Stability against breakup of charges (+2, −1, −1, −1) of masses (∞, 1, 1, 1)

Four point charges move in continuous three-dimensional space, with H = Σ pᵢ²/2mᵢ + Σᵢ<ⱼ qᵢqⱼ/rᵢⱼ and ħ = 1. Particles 1 to 4 have charges +2, −1, −1, −1 and masses ∞, 1, 1, 1. E is the bottom of the spectrum. No exclusion principle is imposed, as if identical particles were bosons or all had different internal states. Labels such as 12 name groups of particles. Is there a bound state, and by how much?

All bounds are rounded outwards (lower ones down, upper ones up), with T and the required −V rounded up. Percentages come from the printed numbers and, except the first trial function's, are rounded down.

By the HVZ theorem the continuum starts at the lowest breakup into two fragments. A trial energy proves binding only against lower bounds on those. A fragment with no attraction counts as 0, and a pair with attraction −g/r and ν = 1/mᵢ + 1/mⱼ has −g²/(2ν). Triples are bounded below by a verified local energy (Barta) or by their pairs. Upper bounds come from Gaussians or from their own breakups. Rounded outwards:
12, 13, 14: g = 2, ν = 1, energy −2
123, 124, 134: [−2.9118, −2.9037], at least 45% below its pair 12

The breakups, up to symmetry, are:
fragments | their charges | energy
123 + 4 | 0, −1 | [−2.9118, −2.9037]
12 + 34 | +1, −2 | −2
234 + 1 | −3, +2 | 0
The lowest is 123 + 4.

A first trial function is exp(−Σ aᵢⱼrᵢⱼ²), with a₁₂ = a₁₃ = a₁₄ = 0.47 and the rest zero. Its kinetic energy is (3/2)Σaν ≈ (3/2)(3 × 0.47 × 1) ≈ 2.12. Each ⟨1/r⟩ is √(8/(πΩ)), where Ω is the pair's resistance in a network of conductances aᵢⱼ: Ω₁₂ = Ω₁₃ = Ω₁₄ = 2.128, Ω₂₃ = Ω₂₄ = Ω₃₄ = 4.255. The potential energy is −6 × 1.094 + 3 × 0.7736 ≈ −4.24. The total, about −2.12, is 27% short of −2.9118.

Sums of such Gaussians, symmetrized and with every aᵢⱼ locally optimized as a random search adds terms, under a growing cap on their widths, give in ball arithmetic the upper bounds U. Margins are relative, and rounded down.
Gaussians | U | margin below −2.9118 | below −2.9037 (no proof) | seconds
1 | −2.70 | −7.28% | −7.02% | 0.02
3 | −2.99 | 2.68% | 2.97% | 0.07
8 | −3.03 | 4.05% | 4.34% | 0.3
20 | −3.0496 | 4.73% | 5.02% | 0.9
60 | −3.0511 | 4.78% | 5.07% | 3.1
200 | −3.0511 | 4.78% | 5.07% | 21

U first passes −2.9118 with three Gaussians. The system is bound, by at least 0.139. A separate splitting of H into triples gives E ≥ −3.175, so the binding energy is at most 0.272.

In the last trial state (⟨1/r⟩ is rounded so as to raise the energy, and ⟨r⟩ is uncertified):
pairs | qᵢqⱼ | ⟨1/r⟩ | ⟨r⟩ | ⟨r⟩ of the pair alone
12, 13, 14 | −2 | 1.3710 | 1.29 | 0.750
23, 24, 34 | +1 | 0.70807 | 2.02 | –
Its potential energy is thus V ≤ −6.1017, and its kinetic energy is found to be T ≤ 1.0171/m₂ + 1.0171/m₃ + 1.0171/m₄. For other masses the same state, best dilated, gives E ≤ −V²/(4T). That proves binding if it's below each breakup whose fragments don't have opposite charges, since a 1/r tail binds any that do. For a fragment of three or more, lighter particles keep the lower bound, and ones f times as heavy at worst multiply it by f. For example:
change | T | E ≤ | those breakups ≥ | verdict
m₂ × 0.5 | 4.0684 | −2.287 | −2.912 (123 + 4) | undecided
m₂ × 0.9 | 3.1644 | −2.941 | −2.912 (123 + 4) | bound
m₂ × 1.1 | 2.9589 | −3.145 | −3.203 (123 + 4) | undecided
m₂ × 2 | 2.5428 | −3.660 | −5.824 (123 + 4) | undecided
At the original masses it's enough that −V ≥ 5.9615 > √(4 × 3.0513 × 2.9118). The repulsions add up to at most 2.125 and can only raise thresholds, so they could all be 6.5% stronger.

Suppose that only one level of the trial state's symmetry lay below ρ = −2.9118, which isn't proved. With the state's variance of 0.0645 and ρ − U ≥ 0.139, Temple's inequality would give E ≥ −3.05116859 − 0.0645/0.139 ≥ −3.516, no better than −3.175. A further calculation, which weights the residual by the inverse kinetic energy (Lehmann and Goerisch), would give −3.0512015. Without the hypothesis, this shows only that some level lies between that value and ρ.